Handy–Bessis bounds for a superconducting island with Josephson energy −cos φ − 10 cos 4φ

A superconducting island has H = 4n² + V in units of its charging energy e²/2C, with V = −cos φ − 10 cos 4φ. The phase φ has period 2π, and n = −i d/dφ counts Cooper pairs, with no cut-off. Bound the lowest level, E₀.

Bounds, including derived ones, are rounded outwards (lower ones down, upper ones up). Widths come from the printed numbers.

The lowest state has no node, so cₜ = ∫ψ cos tφ dφ are the moments of a positive measure. For a test function h, (H − E)h = R with
  R = −4h″ + (−cos φ − 10 cos 4φ − E)h.
At E = E₀, ∫Rψ dφ = 0. Taking h = cos tφ gives
  −5cₜ₊₄ − 0.5cₜ₊₁ + [4t² − E]cₜ − 0.5cₜ₋₁ − 5cₜ₋₄ = 0
With c₀ = 1, in terms of E, c₁, c₂ and c₃,
  c₄ = −0.1E − 0.1c₁
  c₅ = −0.1 + 0.8c₁ − 0.2Ec₁ − 0.1c₂ − c₃
  c₆ = −0.1c₁ + 2.2c₂ − 0.2Ec₂ − 0.1c₃
  c₇ = 0.01E − 0.99c₁ − 0.1c₂ + 7.2c₃ − 0.2Ec₃
  c₈ = −0.99 − 1.28E + 0.02E² − 1.36c₁ + 0.04Ec₁ + 0.01c₂

Their Toeplitz matrix must be positive. Where that fails, some h has R > 0, which the integral above forbids at E₀. At E = −2,
  h = 33000 + 7000 cos φ + 1000 cos 3φ + 5000 cos 4φ + 400 cos 5φ + cos 6φ
  h″ = −7000 cos φ − 9000 cos 3φ − 80000 cos 4φ − 10000 cos 5φ − 36 cos 6φ
  R = 37500 + 2000 cos φ − 4005 cos 2φ + 500 cos 3φ − 700 cos 4φ + 3299.5 cos 5φ − 54 cos 6φ − 5000.5 cos 7φ − 25000 cos 8φ − 2000 cos 9φ − 5 cos 10φ
R is positive, with minimum 6500 at φ = 0. As h > 0 too, the local energy E + R/h exceeds E, and E₀ > −2 (Barta).
At E = −1,
  h = 311.8 + 73 cos φ + 3 cos 2φ + 11 cos 3φ + 48 cos 4φ + 4 cos 5φ + 0.3 cos 7φ + cos 8φ
  h″ = −73 cos φ − 12 cos 2φ − 99 cos 3φ − 768 cos 4φ − 100 cos 5φ − 14.7 cos 7φ − 64 cos 8φ
  R = 35.3 − 23.3 cos φ − 6 cos 2φ + 15 cos 3φ − 10.5 cos 4φ + 15 cos 5φ − 17.15 cos 6φ + 3.6 cos 7φ + 16.85 cos 8φ − 20.5 cos 9φ − 1.5 cos 11φ − 5 cos 12φ
R is positive, with minimum 0.86 at φ ≈ ±0.587. Also h > 0, so E₀ > −1.
At E = −0.8,
  h = −323 − 87 cos φ − 4 cos 2φ − 12 cos 3φ − 50 cos 4φ − 4.6 cos 5φ − 0.3 cos 7φ − cos 8φ
  h″ = 87 cos φ + 16 cos 2φ + 108 cos 3φ + 800 cos 4φ + 115 cos 5φ + 14.7 cos 7φ + 64 cos 8φ
  R = 35.1 − 9.6 cos φ + 2.3 cos 2φ + 21.9 cos 3φ + 3.3 cos 4φ − 3.68 cos 5φ + 22.45 cos 6φ + 1.46 cos 7φ − 6.65 cos 8φ + 23.5 cos 9φ + 1.5 cos 11φ + 5 cos 12φ
R is positive, with minimum 3.2 at φ ≈ ±2.47. Here h < 0, so the local energy E + R/h is below E, and E₀ < −0.8.
The table has the best bounds found as more moments are used, each with an exactly checked h. Diagonalization guides the search for E. The interval's width is relative to the first excitation energy, E₁ − E₀ ≈ 3.87.

moments up to | largest parity block | E₀ | width | seconds
harmonic 4 | 3 | [−11.1, 10.8] | 5.7 | 0.04
harmonic 6 | 4 | [−10.2, 9.9] | 5.2 | 0.03
harmonic 8 | 5 | [−2.1, 0.3] | 0.62 | 0.04
harmonic 10 | 6 | [−1.7, −0.1] | 0.41 | 0.04
harmonic 12 | 7 | [−0.97, −0.83] | 0.036 | 0.06
harmonic 14 | 8 | [−0.918, −0.886] | 0.0083 | 0.06
harmonic 16 | 9 | [−0.9031, −0.9010] | 5.4×10⁻⁴ | 0.08
harmonic 20 | 11 | [−0.902031, −0.902015] | 4.1×10⁻⁶ | 0.1
harmonic 24 | 13 | [−0.90202287, −0.90202280] | 1.8×10⁻⁸ | 0.2

Perturbation theory about the free island multiplies its lowest state by 1 + h₁ + h₂ + …, with
  h₁ = (8 cos φ + 5 cos 4φ)/32
  h₂ = (2880 cos 2φ + 13600 cos 3φ + 4896 cos 5φ + 1125 cos 8φ)/368640
Its energy term vanishes at order 3. Its partial sums, of the terms as rounded, compare with the best bounds on E₀ as follows.

order | energy term | sum | (sum − nearer bound)/(E₁ − E₀)
0 and 1 | 0 | 0 | 0.23
2 | −0.90625 | −0.9062500 | −0.0011
4 | ≈ 0.0043841 | −0.9018659 | 4.1×10⁻⁵
5 | −175/589824 ≈ −0.0002967 | −0.9021626 | −3.6×10⁻⁵
6 | ≈ 0.0001520 | −0.9020106 | 3.2×10⁻⁶

Let E* be the lowest level for V = −cos φ − 5 cos 4φ. With test functions h,
  R = −4h″ + (−cos φ − 5 cos 4φ − E)h
  −2.5cₜ₊₄ − 0.5cₜ₊₁ + [4t² − E]cₜ − 0.5cₜ₋₁ − 2.5cₜ₋₄ = 0
  c₄ = −0.2E − 0.2c₁
  c₅ = −0.2 + 1.6c₁ − 0.4Ec₁ − 0.2c₂ − c₃
  c₆ = −0.2c₁ + 5.4c₂ − 0.4Ec₂ − 0.2c₃
At E = −1,
  h = 12.4 + cos φ + 0.5 cos 2φ + cos 4φ
  h″ = −cos φ − 2 cos 2φ − 16 cos 4φ
  R = 9.4 − 7.65 cos φ + 6.75 cos 2φ − 3.25 cos 3φ + 3 cos 4φ − 3 cos 5φ − 1.25 cos 6φ − 2.5 cos 8φ
R is positive, with minimum 1.5 at φ = 0. Also h > 0, so E* > −1.
At E = −0.1,
  h = −64000 − 15700 cos φ − 500 cos 2φ − 1100 cos 3φ − 5000 cos 4φ − 400 cos 5φ − cos 6φ
  h″ = 15700 cos φ + 2000 cos 2φ + 9900 cos 3φ + 80000 cos 4φ + 10000 cos 5φ + 36 cos 6φ
  R = 13950 + 3630 cos φ + 1602.5 cos 2φ + 2290 cos 3φ + 250 cos 4φ + 1710.5 cos 5φ + 1305.9 cos 6φ + 2750.5 cos 7φ + 12500 cos 8φ + 1000 cos 9φ + 2.5 cos 10φ
R is positive, with minimum 550 at φ ≈ ±1.19. Here h < 0, so the local energy E + R/h is below E, and E* < −0.1.
Moments up to harmonic 24 put E* in [−0.31841259, −0.31841258], and E* − E₀ in [0.58361021, 0.58361029].